Is Seidl's plan optimal for three particles with a Gaussian repulsion?

On a continuous line, the unit cells from x = 0 to 10 have constant densities ρ = A 0.15, B 0.15, C 0.35, D 0.5, E 0.45, F 0.25, G 0.15, H 0.15, J 0.35, K 0.5. Pairs at distance d repel with w = exp(−d²/9). V is the least mean repulsion of any plan, a joint distribution of the 3 positions with density ρ.

Bounds on V are rounded outwards (lower ones down, upper ones up), and percentages come from the printed numbers. Numbers after “at least” are rounded down, and those after “within” up, as is the constant κ.

With ∫xρ = 16.15 and ∫x²ρ = 110.800, the mean d² of a pair is at most (110.800 − 260.823/3) ≈ 23.86, which would need a fixed centre of mass. As w is falling and convex in d², V ≥ 0.211.

The running totals of ρ are 0.15, 0.3, 0.65, 1.15, 1.6, 1.85, 2, 2.15, 2.5, 3. Seidl's plan puts particles where they reach t, t + 1 and t + 2, for t uniform in (0, 1), moving linearly through
t | positions | repulsion, at the unrounded positions
0 | 0, 3.7, 7 | 0.521
0.15 | 1, 4, 8 | 0.541
0.3 | 2, 4.33, 8.43 | 0.711
0.5 | 2.57, 4.78, 9 | 0.730
0.6 | 2.86, 5, 9.2 | 0.753
0.65 | 3, 5.2, 9.3 | 0.751
0.85 | 3.4, 6, 9.7 | 0.702
1 | 3.7, 7, 10 | 0.678
Integrating over t gives V ≤ 0.675377. The plan would be optimal if w were convex in d, but w is concave below d ≈ 2.12. The tangent at d = 3.37 stays under w down to 0, and using it on that stretch makes w convex and gives V ≥ 0.644678. The two differ because neighbours come within 2.15.

A plan on cell centres becomes a continuous one, with the same distances, when all particles slide together across their cells. This one gives V ≤ 0.703:
probability | cells | d | repulsion, rounded
0.15 | ADH | 3, 7, 4 | 0.368 + 0.004 + 0.169 = 0.541
0.15 | BEJ | 3, 7, 4 | 0.368 + 0.004 + 0.169 = 0.541
0.2 | CEJ | 2, 6, 4 | 0.641 + 0.018 + 0.169 = 0.828
0.15 | CFK | 3, 7, 4 | 0.368 + 0.004 + 0.169 = 0.541
0.1 | DEK | 1, 6, 5 | 0.895 + 0.018 + 0.062 = 0.975
0.1 | DFK | 2, 6, 4 | 0.641 + 0.018 + 0.169 = 0.828
0.15 | DGK | 3, 6, 3 | 0.368 + 0.018 + 0.368 = 0.754

For a lower bound, take any plan and round each coordinate up or down at random, independently and without bias, to a mesh of spacing h. That adds a variance of h²/6 on average, so if w″ ≤ κ the repulsion rises by at most κh²/6 for each pair, or κh²/2 in all. Here w″ peaks at d² = 13.5, and κ = 0.0992 suffices. Whatever the plan, each cell's weight goes equally to its ends, giving node occupations m. So for any potential u on the nodes, the rounded plan costs at least the mesh bound, Σmu + min(repulsion − Σu), minimized over all their configurations. For h = 1, with an optimal u rounded:
x = 0, 1, 2, 3, 4, 5, 6, 7, 8, 9, 10: m = 0.075, 0.15, 0.25, 0.425, 0.475, 0.35, 0.2, 0.15, 0.25, 0.425, 0.25; u = 0, 0.202, 0.49, 0.777, 0.99, 0.907, 0.832, 0.832, 0.63, 0.426, 0.213
Rounded down, Σmu is 1.9537 and the minimum is −1.2818, with particles at 2, 5 and 9.

Finer meshes, with upper bounds from sliding plans across cells of side h (the best of which stands for V in gap/V), give
h | nodes | mesh bound | κh²/2, rounded up | V ≥ | V ≤ | gap/V | time
1 | 11 | 0.671 | 0.050 | 0.621 | 0.703 | 12% | 0.01 s
1/2 | 21 | 0.6726 | 0.0124 | 0.6602 | 0.6782 | 2.7% | 0.02 s
1/4 | 41 | 0.6719 | 0.0031 | 0.6688 | 0.6736 | 0.71% | 0.03 s
1/8 | 81 | 0.67186 | 0.00078 | 0.67108 | 0.67226 | 0.18% | 0.1 s
1/16 | 161 | 0.67181 | 0.00020 | 0.67161 | 0.67193 | 0.048% | 0.6 s
1/32 | 321 | 0.671811 | 0.000049 | 0.671762 | 0.671836 | 0.011% | 4 s

In the finest mesh plan, particles can coincide, and the centre of mass has variance 0.69, against 0.77 in Seidl's. A particle's mean distance to its nearest neighbour, by its cell, is (uncertified)
cell | A | B | C | D | E | F | G | H | J | K
Seidl's plan | 3.35 | 2.67 | 2.23 | 2.83 | 2.38 | 2.35 | 2.92 | 3.65 | 4.11 | 3.82
mesh plan | 3.49 | 2.85 | 2.45 | 2.15 | 2.67 | 2.55 | 3.04 | 3.51 | 4.17 | 3.82

The best of these bounds are 0.671762 ≤ V ≤ 0.671836, so Seidl's plan is too high by at least 0.52%. Changing the range in w = exp(−d²/s), and taking the better of the mesh h = 1/16 and the bounds from Seidl's plan:
s | V ≥ | V ≤ | Seidl's plan | which is
1 | 0.003469 | 0.003470 | 0.003470 | optimal, as the tangent at d = 1.13 leaves w unchanged at all its distances
4 | 0.22865 | 0.22877 | 0.22877 | within 0.053%, but not proved optimal
25 | 1.4554 | 1.4557 | 1.4905 | too high by at least 2.3%
81 | 2.2923 | 2.2924 | 2.3397 | too high by at least 2.0%